Which solvable potential comes closest to a hybrid string potential for strangeonium?

In the continuum in three dimensions, H = −2∇² + V(r), in GeV and GeV⁻¹, for two quarks of mass 0.5, with V(r) = √(1.25 + 0.04r²) + 0.05/r. With n radial nodes, bound the levels (n = 0, ℓ = 0), (n = 0, ℓ = 1), (n = 1, ℓ = 0) and (n = 0, ℓ = 2) by pointwise comparison with solvable potentials. Errors, in brackets, are relative to the kinetic energy.

Bounds are rounded outwards (lower ones down, upper ones up). Errors and the gap come from the printed numbers.

Let U be V plus the centrifugal term. If U − W ≥ c everywhere, min–max puts each level above c plus W's level, and U − W ≤ c puts it below. Each c is proved in interval arithmetic, for rounded parameters. Only some of the forms tried are listed. On each side the last is the best, leaving aside any that barely improves on a simpler one. Errors are measured from the middle of the node count's interval.

For n = 0, ℓ = 0, U = √(1.25 + 0.04r²) + 0.05/r, and a validated node count gives 1.65558 < E < 1.65559, with a kinetic energy near 0.238.
- The Coulomb form, W = 2[s(s − 1)/r² − b/r], has the level 2[−b²/(2n + 2s)²]. With s = 1 and b = 0.585: W = −1.17/r and U − W ≥ 1.6673, tightest at r ≈ 3.4. Adding 2[−(0.585/2)²] ≈ −0.1711 gives E ≥ 1.496 (67%).
- The Pöschl–Teller form, W = 2[α²s(s − 1)/sinh²(αr) − α²b(b + 1) sech²(αr)], has the level 2[−α²(b − s − 2n)²] if b > s + 2n. With α = 0.076, s = 1 and b = 14.9: W = −2.73678432 sech²(0.076r) and U − W ≥ 3.88479, tightest at r ≈ 2.8. Adding 2[−(0.076·13.9)²] ≈ −2.23196 gives E ≥ 1.6528 (1.2%).
- From below, the search found no gain from moving s away from 1 in the Coulomb form.
- The pseudoharmonic form, W = 2[s(s − 1)/r² + b²r²], has the level 2[b(4n + 2s + 1)]. With s = 1.01 and b = 0.0837: W = 0.0202/r² + 0.01401138r² and U − W ≤ 1.1621, tightest at r ≈ 4.2. Adding 2[0.0837·3.02] ≈ 0.5055 gives E ≤ 1.668 (5.2%).
The gap is 6.4%. This is how far the two best curves lie from U:
r | 1.1 | 2.2 | 3.8 | 5.8 | 8
probability inside r | 2% | 15% | 49% | 85% | 98%
Pöschl–Teller, below | 0.0179 | 0.0011 | 0.0009 | 0.0019 | 0.0041
pseudoharmonic, above | 0.0108 | 0.0099 | 0.0008 | 0.0143 | 0.1010

For n = 0, ℓ = 1, U = √(1.25 + 0.04r²) + 0.05/r + 4/r², and a validated node count gives 1.97263 < E < 1.97264, with a kinetic energy near 0.381.
- Coulomb, with s = 2 and b = 1.63: W = 4/r² − 3.26/r and U − W ≥ 2.1619, tightest at r ≈ 5.0. Adding 2[−(1.63/4)²] ≈ −0.3321 gives E ≥ 1.829 (38%).
- Pöschl–Teller, with α = 0.073, s = 1.99 and b = 16: W = 0.0209973258/sinh²(0.073r) − 2.898976 sech²(0.073r) and U − W ≥ 4.06283, tightest at r ≈ 3.5. Adding 2[−(0.073·14.01)²] ≈ −2.09195 gives E ≥ 1.9708 (0.48%).
- Pseudoharmonic, with s = 2.01 and b = 0.0792: W = 4.0602/r² + 0.01254528r² and U − W ≤ 1.1962, tightest at r ≈ 5.6. Adding 2[0.0792·5.02] ≈ 0.7952 gives E ≤ 1.992 (5.1%).
- The trigonometric Rosen–Morse form, W = 2[s(s − 1)α²/sin²(αr) − bα cot(αr)], has the level 2[−b²/(2n + 2s)² + α²(n + s)²] inside a wall at π/α. With α = 0.21, s = 2.65 and b = 1.63: W = 0.3856545/sin²(0.21r) − 0.6846 cot(0.21r) and U − W ≤ 1.5606, tightest at r ≈ 3.3 and 7.3. Adding 2[0.5565² − (1.63/5.3)²] ≈ 0.4302 gives E ≤ 1.991 (4.8%).

For n = 1, ℓ = 0, U = √(1.25 + 0.04r²) + 0.05/r, and a validated node count gives 2.25844 < E < 2.25845, with a kinetic energy near 0.493.
- Pöschl–Teller, with α = 0.07, s = 1 and b = 17.4: W = −3.137568 sech²(0.07r) and U − W ≥ 4.28494, tightest at r ≈ 8.9. Adding 2[−(0.07·14.4)²] ≈ −2.03213 gives E ≥ 2.2528 (1.1%).
- Trigonometric Rosen–Morse, with α = 0.22, s = 1.71 and b = 1.26: W = 0.11752488/sin²(0.22r) − 0.5544 cot(0.22r) and U − W ≤ 1.7446, tightest at r ≈ 2.0 and 8.9. Adding 2[0.5962² − (1.26/5.42)²] ≈ 0.6028 gives E ≤ 2.348 (18%).
- Pseudoharmonic, with s = 1.01 and b = 0.0752: W = 0.0202/r² + 0.01131008r² and U − W ≤ 1.2446, tightest at r ≈ 6.8. Adding 2[0.0752·7.02] ≈ 1.0558 gives E ≤ 2.301 (8.6%).

For n = 0, ℓ = 2, U = √(1.25 + 0.04r²) + 0.05/r + 12/r², and a validated node count gives 2.27659 < E < 2.27660, with a kinetic energy near 0.510.
- Coulomb, with s = 3 and b = 2.9: W = 12/r² − 5.8/r and U − W ≥ 2.613, tightest at r ≈ 6.3. Adding 2[−(2.9/6)²] ≈ −0.4672 gives E ≥ 2.145 (26%).
- Pöschl–Teller, with α = 0.067, s = 2.97 and b = 18.5: W = 0.0525293802/sinh²(0.067r) − 3.2388135 sech²(0.067r) and U − W ≥ 4.43966, tightest at r ≈ 4.5. Adding 2[−(0.067·15.53)²] ≈ −2.16532 gives E ≥ 2.2743 (0.45%).
- Pseudoharmonic, with s = 3.01 and b = 0.0751: W = 12.1002/r² + 0.01128002r² and U − W ≤ 1.2442, tightest at r ≈ 6.9. Adding 2[0.0751·7.02] ≈ 1.0544 gives E ≤ 2.299 (4.4%).
- Trigonometric Rosen–Morse, with α = 0.16, s = 4.03 and b = 3.21: W = 0.62519808/sin²(0.16r) − 1.0272 cot(0.16r) and U − W ≤ 1.7731, tightest at r ≈ 4.8 and 8.5. Adding 2[0.6448² − (3.21/8.06)²] ≈ 0.5143 gives E ≤ 2.288 (2.2%).

By these comparisons, the step from (n = 0, ℓ = 1) up to (n = 1, ℓ = 0) is between 0.261 and 0.331, which proves their order.